How low can the lattice energy of rigid-ion Gd₂WO₆ be, over all crystal structures?

Ions are modelled as classical hard spheres with central point charges: Gd³⁺ of radius 1 Å, W⁶⁺ of radius 0.6 Å and O²⁻ of radius 1.4 Å. Two ions that don't overlap have the energy Z_i Z_j/r, with r in Å, so the unit is e²/(4πε₀ Å), about 14.4 eV. The radii only define a model, which needn't reproduce a real compound. Bound E₀, the infimum of the Ewald energy per formula unit over all periodic arrangements with the composition Gd₂WO₆, at any density and with any cell.

Bounds are rounded outwards (lower ones down, upper ones up), and the separate crystals' energies up. Gaps come from the printed bounds, as does the final percentage saved, which is rounded up.

Onsager spreads each charge over its ion's surface. By Newton's theorem no pair energy changes, and the total with the self-energies Z²/(2R) is a nonnegative field energy. So E₀ ≥ −(18/1 + 36/0.6 + 24/1.4)/2 ≈ −(18 + 60 + 17.1429)/2 ≥ −47.6. Shells of like sign may overlap, since that only lowers their repulsion. So the cations' shells can grow by δ if the anions' shrink by δ. The best δ solves 18/(1 + δ)² + 36/(0.6 + δ)² = 24/(1.4 − δ)², and δ = 0.56 gives E₀ ≥ −(18/1.56 + 36/1.16 + 24/0.84)/2 ≈ −(11.5385 + 31.0345 + 28.5714)/2 ≥ −35.58.

The contact distances are Gd–Gd 2, Gd–W 1.6, Gd–O 2.4, W–W 1.2, W–O 2, O–O 2.8, and the radius ratios are 0.71 and 0.43. Each structure type (or its antitype) below has its free parameters tuned within a range and is shrunk until ions touch. Only the nearest shells are listed.
type | O around Gd | O around W | touching, to 0.5% | volume (Å³) | E, at most
K₂PtCl₆ | 12 at 2.91, 12 at 4.99 | 6 at 2.00, 24 at 4.63 | W–O | 139 | −26.23
The first is Fm-3m with a = 8.230, Gd at (1/4, 1/4, 1/4), W at (0, 0, 0), O at (0.243, 0, 0). Separate crystals, Gd₂O₃ (corundum type, −10.427) + WO₃ (ReO₃ type, −17.907), give −28.33, which is lower.
The K₂PtCl₆ type lies 9.35 above the better smearing bound. No shells overlap in it, so all of that is field energy.

More generally, replace each pair energy by a smooth h_ij(r) that is no larger beyond contact. If the matrix of Fourier transforms ĥ_ij(k) is positive semidefinite, the sum of h over all pairs and self-pairs is a sum of squares over k, so E₀ ≥ −[2h_GdGd(0) + h_WW(0) + 6h_OO(0)]/2. A semidefinite program takes h_ij as a Gaussian-smoothed pair energy plus a polynomial in r² times a Gaussian, and interval arithmetic verifies it. Its dual is the relaxed optimum, a set of neighbour shells (uncertified, and counted only above 0.02 neighbours) that no crystal need have. Gaps are relative to the best lattice energy found.
method | O touching Gd | O touching W | h_GdGd(0), h_WW(0), h_OO(0) | lower bound | gap | seconds (per Gaussian width)
ionic radii | – | – | 9.000, 60.000, 2.857 | −47.6 | 68% | –
shifted radii | – | – | 5.769, 31.034, 4.762 | −35.58 | 26% | –
degree 3 | 1.77 | 13.5 | 4.806, 24.293, 4.739 | −31.17 | 10% | 0.2
degree 7 | 4.47 | 9.81 | 4.5594, 22.9144, 4.6982 | −30.12 | 6.3% | 0.7
degree 15 | 4.53 | 9.65 | 4.551, 22.860, 4.689 | −30.05 | 6.1% | 1.5
degree 23 | 4.54 | 9.64 | 4.550, 22.860, 4.689 | −30.05 | 6.1% | 2.8
So −30.05 ≤ E₀ ≤ −28.33.

nearest shells | relaxed optimum | K₂PtCl₆ type
Gd around Gd | 3.74 at 4.29, 5.13 at 6.52 | 6 at 4.12, 12 at 5.82
W around Gd | 3.75 at 3.90, 4.73 at 6.12 | 4 at 3.56, 12 at 6.82
O around Gd | 4.54 at 2.40, 10.1 at 4.17 | 12 at 2.91, 12 at 4.99
W around W | 9.36 at 3.51, 1.36 at 4.25 | 12 at 5.82, 6 at 8.23
O around W | 9.64 at 2.00, 25.8 at 3.75 | 6 at 2.00, 24 at 4.63
O around O | 12.1 at 2.80, 11.8 at 4.22 | 4 at 2.83, 4 at 2.99
Without the hard cores between like charges, the bound falls to −31.89, and the optimum has O–O pairs at 2.23.

So forming Gd₂WO₆ from the separate crystals above can save at most 6.1% of their lattice energy.